Weighted cluster bounds for the Hubbard model on a chain with four-rings and five sites per cell at n = 1/5

Spin-½ electrons move on an infinite one-dimensional lattice with sites A, B, C, D and E in each cell. Each cell's bonds, with the far end's cell offset in brackets, are of three types:
  α: A–E, E–A(1)
  β: B–D, C–D
  γ: D–E, E–D(1)
Coordination numbers are 2 for A, 1 for B and C, and 4 for D and E.

  H = −Σ_bonds t T_ij + Σ_sites U d_i,

with T_ij = Σ_σ (c†_iσ c_jσ + h.c.), n_i = n_i↑ + n_i↓ and d_i = n_i↑ n_i↓. Here t = 1 and U = 2. There are n = 1/5 electrons per site, or 1 per cell, and e is the ground-state energy per site. How well do clusters of 2 to 8 sites, and stars, bound e from below?

Bounds are rounded outwards (lower ones down, upper ones up), and levels are rounded down unless marked “about”; a tiny safety margin can shift even round values. Unless stated otherwise, gaps and percentages come from the printed numbers.

Single bonds. Sharing each site's terms equally among its bonds writes H − μ Σ n_i, with μ = −3, as a sum of two-site operators h.
  α, 2 per cell (1 = A, 2 = E): h = −T_12 + d_1 + 0.5 d_2 + 1.5 n_1 + 0.75 n_2. With N = 0 to 4 electrons the lowest levels are 0, 1.125 − 0.125√73 ≥ 0.0569, 0.4228, 4.125 − 0.125√89 ≥ 2.9457 and 6.
  β, 2 per cell (1 = B, 2 = D): h = −T_12 + 2 d_1 + 0.5 d_2 + 3 n_1 + 0.75 n_2. The levels are 0, 1.875 − 0.125√145 ≥ 0.3698, 1.1380, 4.75 and 10.
  γ, 2 per cell (1 = D, 2 = E): h = −T_12 + 0.5(d_1 + d_2) + 0.75(n_1 + n_2). The levels are 0, −0.25, 1.75 − 0.25√65 ≥ −0.2656, 1.75 and 4.
A cell has ⟨Σ n_i⟩ = 1, so e ≥ [2 × (0) + 2 × (0) + 2 × (−0.2656) − 3]/5 ≥ −0.7063.

Stars. Give each site its own terms, with μ = −2, and half of each of its bonds. Its neighbours then enter through a single orbital 2, with hopping ½√(Σt²).
  A: Σt² = 2 × 1², so h = −√0.5 T_12 + 2 d_1 + 2 n_1, with lowest level −0.4381 at N = 2.
  B and C: Σt² = 1², so h = −0.5 T_12 + 2 d_1 + 2 n_1, with lowest level −0.2324 at N = 2.
  D: Σt² = 4 × 1², so h = −T_12 + 2 d_1 + 2 n_1, with lowest level −0.7986 at N = 2.
  E: Σt² = 4 × 1², so h = −T_12 + 2 d_1 + 2 n_1, with lowest level −0.7986 at N = 2.
So e ≥ [−0.4381 + 2 × (−0.2324) − 0.7986 − 0.7986 − 2]/5 ≥ −0.9001.

Upper bounds come from trial states. Uncorrelated sites, filled at random so as to minimize just the on-site terms, have energy 0. A Hartree–Fock state with no appreciable local spins and about equal densities on equivalent sites gives e ≤ −0.5229. Matrix-product states of bond dimension 16, 40 and 100 give e ≤ −0.5272, −0.5291 and −0.5294. A gap is the distance from a lower bound to −0.5294, relative to the energy 0.5294 gained over the uncorrelated sites.

Anderson's clusters. Averaging a ground state over the lattice's symmetries keeps its energy and gives equivalent terms equal means. The equivalent sites are B ~ C. So if a cluster operator h has the same total coefficient, for each type of term, as one cell of H − μ Σ n_i, then 5e − μ = ⟨h⟩, which is at least the lowest level λ of h over all sectors of particle number and Sᶻ. Each bound has its own best μ, and a cluster's means refer to a mixture of the lowest states of h with the right density. Several clusters (I, II, …) may share h, and then their λ add. In equal sharing, each of them counts once for every symmetric copy that it has per cell. The table gives the lower bound on e when each total is shared equally, and when the shares are optimized. Sites are named by position, so B1 is site B of cell 1.
row | sites | shape | bonds | largest sector | equal weights | optimized | gap | seconds
(a) | A0 D0 E0; B0 C0 D0 | path; path | 1α 1γ; 2β | 9 | −0.6165 | −0.6041 | 14% | 0.1
(b) | B0 D0 E0; E0 A1 E1 | path; path | 1β 1γ; 2α | 9 | −0.6124 | −0.6036 | 14% | 0.1
(c) | A0 B0 D0 E0 | path | 1α 1β 1γ | 36 | −0.6041 | −0.6041 | 14% | <0.1
(d) | E0 A1 B1 D1 E1 | 4-ring, one dangling site | 2α 1β 2γ | 100 | −0.5839 | −0.5839 | 10% | <0.1
(e) | E0 A1 B1 C1 D1 E1 | 4-ring, two dangling sites | 2α 2β 2γ | 400 | −0.5829 | −0.5829 | 10% | 0.1
(f) | A0 E0 A1 B1 C1 D1 E1 | 4-ring, three dangling sites | 3α 2β 2γ | 1225 | −0.5936 | −0.5805 | 9.7% | 0.6
(g) | A0 D0 E0 A1 B1 C1 D1 E1 | 4-ring, four dangling sites | 3α 2β 3γ | 4900 | −0.6384 | −0.5792 | 9.4% | 7
With equal weights (f) and (g) each lose to some smaller cluster. Optimized, (f) with 7 sites beats every equal-weight row.

Number the sites as listed, from 1. Row (a) has bonds α 13, γ 23 in I and β 13 23 in II. Its optimized weights, at μ = −3.02, round to
  h on I = −2 T_13 − 2 T_23 + 2 d_1 + 1.33 d_2 + 2 d_3 + 3.02 n_1 + 2.36 n_2 + 3.02 n_3.
  h on II = −2(T_13 + T_23)/2 + 4(d_1 + d_2)/2 + 0.67 d_3 + 6.04(n_1 + n_2)/2 + 0.66 n_3.
With 0, 1, 2, … electrons the lowest levels are about 0.000, 0.0003, 0.57, 3.69, 7.64, 14.53, 22.13 on I; 0.000, −0.002, 0.45, 3.62, 7.39, 12.57, 18.07 on II. The proved minima give e ≥ [−0.0001 − 0.0019 − 3.02]/5 = −0.6044. A separate certificate, not shown, has less rounded coefficients, and its own minima over all particle numbers give −0.6041.

Row (b) has bonds β 12, γ 23 in I and α 12 23 in II. Its optimized weights, at μ = −2.91, round to
  h on I = −2 T_12 − 2 T_23 + 4 d_1 + 2 d_2 + 1.33 d_3 + 5.82 n_1 + 2.91 n_2 + 1.8 n_3.
  h on II = −2(T_12 + T_23)/2 + 2 d_2 + 0.67(d_1 + d_3)/2 + 2.91 n_2 + 1.11(n_1 + n_3)/2.
The levels are about 0.000, 0.0002, 0.66, 4.81, 9.54, 17.79, 28.39 on I; 0.00, −0.108, −0.066, 0.64, 1.50, 5.35, 10.71 on II. The proved minima give e ≥ [−0.0001 − 0.1078 − 2.91]/5 ≥ −0.6036.

Row (f) has bonds α 12 23 37, β 46 56, γ 26 67. In its certificate, at μ = −2.7, h is the sum over rows of the coefficient times the average of the operators.
operators | equal share | mean at equal shares (uncertified) | optimized coefficient, rounded
T_ij on α bonds, total −2:
  T_12 | 1/3 | 0.44 | −0.6
  T_23 | 1/3 | 0.76 | −0.81
  T_37 | 1/3 | 0.65 | −0.59
T_ij on γ bonds, total −2:
  T_26 | 1/2 | 0.76 | −1.15
  T_67 | 1/2 | 0.65 | −0.85
d_i on A, total 2:
  d_1 | 1/2 | 0.001 | 0.52
  d_3 | 1/2 | 0.01 | 1.48
d_i on E, total 2:
  d_2 | 1/2 | 0.04 | 1.3
  d_7 | 1/2 | 0.02 | 0.7
n_i on A, total 2.7:
  n_1 | 1/2 | 0.10 | 0.81
  n_3 | 1/2 | 0.31 | 1.89
n_i on E, total 2.7:
  n_2 | 1/2 | 0.48 | 1.71
  n_7 | 1/2 | 0.35 | 0.99
The terms that leave no choice add −2(T_46 + T_56)/2 + 4(d_4 + d_5)/2 + 2 d_6 + 5.4(n_4 + n_5)/2 + 2.7 n_6.
The levels are about 0.00, −0.201, −0.203, 0.53, 1.54, 3.22, 5.06, 7.11, 9.39, 12.46, 16.09, 20.23, 24.66, 30.56, 37.00. The proved minimum gives e ≥ [−0.2028 − 2.7]/5 ≥ −0.5806. A separate certificate with less rounded coefficients gives −0.5805. Equal weights let ⟨T_23⟩ exceed ⟨T_12⟩ by 0.32, and the optimum brings both to about 0.55.

Reweighting (f) gains 0.0131, or 20% of its gap at equal weights. By the unrounded bounds of separate runs, reweighting only n_i gives 98% of that gain, only T_ij gives 95% and only d_i gives 30%. Reweighting all but n_i gives 96%, all but T_ij gives over 99% and all but d_i gives 98%.

The gap 0.0511 of (f) splits among the terms of H by the difference of their uncertified means:
term | coefficient per site | mean in the bound | in the best trial state | part of the gap
T_ij on α bonds | −0.4 | 0.555 | 0.477 | 0.031
T_ij on β bonds | −0.4 | 0.227 | 0.257 | −0.012
T_ij on γ bonds | −0.4 | 0.715 | 0.635 | 0.032
Four smaller terms, not listed, make up −0.0004.

Result: −0.5792 ≤ e ≤ −0.5294, a gap of 9.4%. The lower bound comes from row (g), by a separate certificate that is not shown. The best mean-field energy found, −0.5229, is too high by 0.0065 to 0.0563.